Seven quantum particles joined as a network of 11 bonds: bounds from springs

Seven distinguishable particles of mass 1, except that number 3 has mass 10, move in the three-dimensional continuum at zero total momentum. They are bonded along 12, 13, 15, 16, 23, 25, 26, 34, 36, 45, 67, and H = Σpᵢ²/2mᵢ + Σ_bonds v(r), with ħ = 1. Bound the ground-state energy E for v = −1/r and v = r⁴.

Bounds are rounded outwards (lower ones down, upper ones up), and the constants in their formulas in the safe direction. Percentages come from the printed numbers.

If the kinetic energy is at least Σap², with each p conjugate to its bond, then E is at least the sum of the lowest levels e(a) of ap² + v. The naive split divides each particle's 1/2m equally among its bonds. Any springs kr²/2 on the bonds give a split that wastes nothing: if their ground state has ⟨r²⟩ = (3/2)D on a bond, then a = kD²/2 and p = Σₗ⟨rₗ·r⟩pₗ/⟨r²⟩ (optimized Hall–Post). In the tables D, a and e are rounded down in turn, and sums count each bond of a row. For k = 1 the normal modes' z = ω² solve (z − 5)(5z⁵ − 67z⁴ + 319z³ − 661z² + 592z − 184) = 0, and are 0.687, 1.17, 2.11, 3.94, 5, 5.49, so Σω = ΣD ≈ 9.93.
bonds | naive a | D | a
12 | 1/8 + 1/8 = 1/4 | 0.89442 | 0.39999
13, 23 | 1/8 + 1/80 = 11/80 | 0.64222 | 0.20622
15, 25 | 1/8 + 1/6 = 7/24 | 0.98672 | 0.48680
16, 26 | 1/8 + 1/8 = 1/4 | 0.93461 | 0.43674
34 | 1/80 + 1/4 = 21/80 | 0.82946 | 0.34400
36 | 1/80 + 1/8 = 11/80 | 0.66261 | 0.21952
45 | 1/4 + 1/6 = 5/12 | 1.12092 | 0.62823
67 | 1/8 + 1/2 = 5/8 | 1.29419 | 0.83746

For v = −1/r, scaling gives e(a) = −0.25/a. The best springs obey k ∝ 1/D^(3/2), solved by iteration (0.05 s) and rounded.
bond | naive e | e at k = 1 | tuned k | D | a | e
12 | −1.0000 | −0.6251 | 0.52 | 1.1867 | 0.3661 | −0.6829
13 (×2) | −1.8182 | −1.2123 | 1 | 0.7647 | 0.2923 | −0.8553
15 (×2) | −0.8572 | −0.5136 | 0.32 | 1.6276 | 0.4238 | −0.5900
16 (×2) | −1.0000 | −0.5725 | 0.48 | 1.2528 | 0.3766 | −0.6639
34 | −0.9524 | −0.7268 | 0.41 | 1.3853 | 0.3934 | −0.6355
36 | −1.8182 | −1.1389 | 0.9 | 0.8189 | 0.3017 | −0.8287
45 | −0.6000 | −0.3980 | 0.22 | 2.1000 | 0.4851 | −0.5154
67 | −0.4000 | −0.2986 | 0.077 | 4.2293 | 0.6886 | −0.3631
Summing over bonds gives E ≥ −12.1214 (naive), −7.7842 (k = 1) and −7.2440 (tuned k). Parabolas α + 0.438 kr²/2 that touch v lie above it, so envelope theory gives Σα + (3/2)Σω ≤ −9.6549 + 9.7258 × √0.438, and E ≤ −3.2182. A Gaussian with variances sD has ⟨H⟩ ≤ 2.4315/s − 7.7317/√s, so E ≤ −6.1463 at s = 0.396. Write it as exp(−ρ²/4s). Any function of this hyperradius ρ sees at most −0.54034∇² − 31.413/ρ in 18 dimensions, the operator that reproduces those terms, so E ≤ −6.3190.
Thus −7.2440 ≤ E ≤ −6.3190. Relative to the best upper bound, the three splits fall short by 92%, 23% and 15%, and the envelope misses by 49%. Tuning the springs closes 37% of the gap left at k = 1.

For v = r⁴, scaling gives e(a) ≥ 3.79967 a^(2/3). The best springs obey k ∝ D, solved by iteration (0.05 s) and rounded.
bond | naive e | e at k = 1 | tuned k | D | a | e
12 | 1.507 | 2.0627 | 0.78 | 1.02597 | 0.41051 | 2.0987
13 (×2) | 1.012 | 1.3262 | 0.59 | 0.77472 | 0.17705 | 1.1980
15 (×2) | 1.671 | 2.3513 | 0.84 | 1.09423 | 0.50288 | 2.4028
16 (×2) | 1.507 | 2.1872 | 0.81 | 1.06655 | 0.46069 | 2.2664
34 | 1.557 | 1.8654 | 0.72 | 0.94725 | 0.32302 | 1.7888
36 | 1.012 | 1.3827 | 0.61 | 0.79254 | 0.19157 | 1.2626
45 | 2.119 | 2.7871 | 0.92 | 1.20932 | 0.67272 | 2.9172
67 | 2.777 | 3.3758 | 1 | 1.31110 | 0.85949 | 3.4348
Summing over bonds gives E ≥ 17.352 (naive), 23.2031 (k = 1) and 23.2365 (tuned k). Parabolas α + 3.96 kr²/2 that touch v lie below it, so envelope theory gives Σα + (3/2)Σω ≥ −6.631 + 13.304 × √3.96, and E ≥ 19.843. A Gaussian with variances sD has ⟨H⟩ ≤ 3.3262/s + 174.45 s², so E ≤ 23.531 at s = 0.212. Functions of its hyperradius see at most −0.73916∇² + 0.48459 ρ⁴ in 18 dimensions, so E ≤ 23.453.
Thus 23.2365 ≤ E ≤ 23.453. Relative to the best upper bound, the three splits fall short by 26%, 1.1% and 0.92%, and the envelope misses by 15%. Tuning the springs closes 13% of the gap left at k = 1.